How much frustration a ferromagnet on the triangle-decorated Shastry–Sutherland lattice survives, J = (−0.5, −0.5, −1, J₄, −1)

Spins 1/2 sit on the infinite Shastry–Sutherland lattice with an extra site joined to both ends of every bond. Its 2D cell has 14 sites (A1 to A4, B1 to B8, C1, C2), and A2(0,1) is A2 shifted by (0,1) cells. Each cell's 30 bonds form five symmetry classes:
class 1, J₁ = −0.5: A1–A2, A1–A2(0,1), A1–A3, A1–A3(−1,0), A2–A4, A2–A4(−1,0), A3–A4, A3–A4(0,1) (original bonds, making a connected net)
class 2, J₂ = −0.5: A1–B2, A1–B3, A2–B1, A2–B5, A3–B7, A3–B8, A4–B4(1,0), A4–B6 (making three-site paths)
class 3, J₃ = −1: A1–B5, A1–B8, A2–B3(0,−1), A2–B4, A3–B2(1,0), A3–B6(0,1), A4–B1, A4–B7 (making three-site paths)
class 4, J₄ > 0: A1–A4(−1,1), A2–A3 (original bonds, making dimers)
class 5, J₅ = −1: A1–C2, A2–C1, A3–C1, A4–C2(1,−1) (making three-site paths)
H = Σ J Sᵢ·Sⱼ counts each bond once, with ħ = 1. Bound J₄*, the largest J₄ at which the fully polarized state is a ground state.

Bounds are rounded outwards (lower ones down, upper ones up). Gaps come from the printed bounds.

Let p₁, p₂, p₃, p₄, p₅ average the singlet projector Π = 1/4 − S·S by class. A cell's energy exceeds the polarized state's by 4p₁ + 4p₂ + 8p₃ − 2J₄p₄ + 4p₅. Three spins obey aΠ₁₂ + bΠ₂₃ ≥ Π₁₃/(1/a + 1/b) for a, b > 0, like conductances in series. The path A1–C2–A4(−1,1) spans a class-4 bond. Sharing each ferromagnetic coupling among that path's symmetry copies gives 1 to each of its two class-5 bonds. So J₄* ≥ 1/(2 × 1) = 1/2.

To test magnons of long wavelength, tilt the spins by small angles proportional to u = 0, −3, 3, 0, −1, 2, 2, −2, −1, −2, 1, 1, 0, 3 on A1, A2, A3, A4, B1, B2, B3, B4, B5, B6, B7, B8, C1, C2, growing by 0 and 6 per cell along the axes. A bond's Π is then proportional to (Δu)², and by class Σ(Δu)² is 8 × 3² = 72, 8 × 2² = 32, 8 × 1² = 8, 2 × 6² = 72 and 4 × 3² = 36. So J₄* ≤ (0.5 × 72 + 0.5 × 32 + 8 + 36)/72 = 4/3 < 1.334.

A search for compact bound states of two, three or four magnons found none that beats one magnon.

Spread the coefficients of 4p₁ + 4p₂ + 8p₃ − 2J₄p₄ + 4p₅ over a cluster to make an operator W, perhaps with added terms whose weights cancel over equivalent places. If W ≥ 0, then summing its symmetry copies shows that no state lies below the polarized one, so J₄* ≥ J₄. Here is one of 12 clusters tried with tuned weights, the best trade-off of bound and simplicity in its size range:
I, a triangle with four of its 20 neighbours: A1, A2, A3, C1, A4, B5, B8
The table has the best J₄ at which a search by Newton's method certified each, to 0.001, with the number of free weights in brackets.
cluster | sites | equal weights | tuned weights | added pair terms | added four-site terms | gap relative to 1.334 | seconds
I | 7 | 1.333 | 1.333 (1) | 1.333 (2) | 1.333 (5) | 0.075% | <0.1

At J₄ = 1.33, number the sites of I from 1 to 7 and share out these weights evenly:
Π, class 1, total 4: 2 over 1–2, 1–3; 2 over 2–5, 3–5
Π, class 2, total 4: 4 over 2–6, 3–7
Π, class 3, total 8: 8 over 1–6, 1–7
Π, class 4, total −2.66: −2.66 over 2–3
Π, class 5, total 4: 4 over 2–4, 3–4
Interval Cholesky factorization proves W ≥ 0.0059 outside the polarized multiplet, where it vanishes, so J₄* ≥ 1.33. The table's 1.333 comes from a separate certificate at that J₄, with equal weights.

The best lower bound is the table's entry for I with equal weights, whose certificate isn't printed. So 1.333 ≤ J₄* ≤ 1.334. The two sides are only 0.001 apart.